Is there a gap in a four-state chain with the moves 03 ↔ 12, 10 ↔ 20 and 11 ↔ 21?

Each site of an infinite chain has the states |0⟩, |1⟩, |2⟩, |3⟩, and H = Σhᵢ, where hᵢ acts on 2 consecutive sites as P₁ + 2P₂ + P₃ + (1/2)P₄, with orthogonal projectors on
P₁: |03⟩ − 3|12⟩
P₂: |10⟩ − 2|20⟩
P₃: 2|11⟩ − |21⟩
P₄: |31⟩
Bound Δ, the infimum of the positive spectrum over all finite defects and domain walls between zero-energy states.

All bounds are rounded outwards (lower ones down, upper ones up). The percentage width comes from the printed bounds.

The moves conserve the count N(1) + N(2) + 2N(3). Up to period 3, the repeating patterns on which no term acts are 0, 2, 3, 23, 013, 023, 223 and 233.

Upper bounds. H maps a finite defect in such patterns only to other shapes and positions of it, and any positive level among these is at least Δ. A search of hundreds of defects for low levels gave these examples:
- …333 1 222… and …333 03 222… form a closed class, which stays in place. On it 10H = [[14,−3], [−3,1]]. Here the lowest level is (15 − √205)/20 ≤ 0.03411.
- …000 11 222…, …000 21 222…, …000 103 222… and …000 203 222… form a closed class, which stays in place. On it 10H = [[17,−4,−3,0], [−4,11,0,−3], [−3,0,5,−8], [0,−3,−8,17]]. Here the lowest level is at most 0.01721, a root of 1250x⁴ − 6250x³ + 9875x² − 4875x + 81.
- …000 31 333…, …000 121 333…, …000 111 333…, …000 211 333… and …000 221 333… form a closed class, which stays in place. On it 10H = [[6,−3,0,0,0], [−3,11,−4,0,0], [0,−4,16,−4,0], [0,0,−4,10,−4], [0,0,0,−4,2]]. Here the lowest level is at most 0.0161914.

On 3 sites, h₁+h₂ splits the strings on which it acts into connected classes. Those with the lowest nonzero levels are:
003 012 (and 4 more with this spectrum): [[1,−3], [−3,9]]/10, eigenvalues 0, 1
030 110 120 210 220: [[1,0,−3,0,0], [0,12,−8,−4,0], [−3,−8,25,0,0], [0,−4,0,6,−8], [0,0,0,−8,16]]/10, characteristic polynomial x(625x⁴ − 3750x³ + 6975x² − 4050x + 272), eigenvalues 0, 0.0769, 0.939, 2.06, 2.92
031 111 121 211 221: [[6,0,−3,0,0], [0,16,−4,−4,0], [−3,−4,11,0,0], [0,−4,0,10,−4], [0,0,0,−4,2]]/10, characteristic polynomial 2500x⁵ − 11250x⁴ + 17425x³ − 11000x² + 2397x − 36, eigenvalues 0.0162, 0.427, 0.873, 1.21, …
103 112 203 212: [[5,−3,−8,0], [−3,17,0,−4], [−8,0,17,−3], [0,−4,−3,11]]/10, characteristic polynomial 1250x⁴ − 6250x³ + 9875x² − 4875x + 81, eigenvalues 0.0172, 0.933, 1.77, 2.28
131 (and 3 more with this spectrum): 1/2
303 312: [[1,−3], [−3,14]]/10, characteristic polynomial 20x² − 30x + 1, eigenvalues (15 − √205)/20, (15 + √205)/20
310 320: [[9,−8], [−8,16]]/10, characteristic polynomial 10x² − 25x + 8, eigenvalues (25 − √305)/20, (25 + √305)/20
311 321: [[13,−4], [−4,2]]/10, characteristic polynomial 10x² − 15x + 1, eigenvalues (15 − √185)/20, (15 + √185)/20

Lower bounds. Let εₘ be the least nonzero level of m consecutive terms with open ends. Terms more than 1 apart commute, so their products are ≥ 0, and ‖h‖ ≤ 2. Squaring the block and adding its translates, as Knabe did, then gives Δ ≥ (mεₘ − 2)/(m − 1), which no length below makes positive. More flexibly, a semidefinite program makes Σᵢⱼhᵢhⱼ/(m − |i − j|) − γΣhᵢ/m + Y⊗1 − 1⊗Y ≥ 0 on the block, where Y acts on the excited states of m − 1 terms, within each class of strings that they connect. Over all translates Y cancels and only distant products are missing, so H² ≥ γH and Δ ≥ γ.
m | largest matrix | εₘ ≥ | in the class of | unknowns in Y | γ | seconds
2 | 5 | 0.0161 | 031 | 4 | fails (≈ −0.97) | 0.04
3 | 12 | 0.0161 | 0031 | 57 | fails (≈ −0.037) | 0.1
4 | 29 | 0.0161 | 00031 | 460 | 0.0161912 | 1
5 | 70 | 0.0161 | 000031 | – | not run | 0.3

What mattered at m = 4. Each version of that inequality is limited by a worst block state (uncertified), whose products at distance 0, 1, … add up to about the best γ, in units of its energy. With Y = 0 it has 38, 35, 20, 7% of its energy on successive terms (averaged over degenerate states), whereas Y forces equal shares.
version | % of its energy in the leading parts of h | products by distance | γ
Y = 0 | P₁: 51, P₂: 37, P₃: 12 | 1.365, −1.710, ≈0, ≈0 | none
no products beyond distance 1 | P₃: 39, P₁: 37, P₂: 24, the rest: <1 | 1.242, −1.573 | none
full | P₃: 88, P₁: 10, P₄: 2 | 0.9896, −0.9734, ≈0, ≈0 | 0.0161912

So 0.0161912 ≤ Δ ≤ 0.0161914, a width of 0.0012% of the upper bound.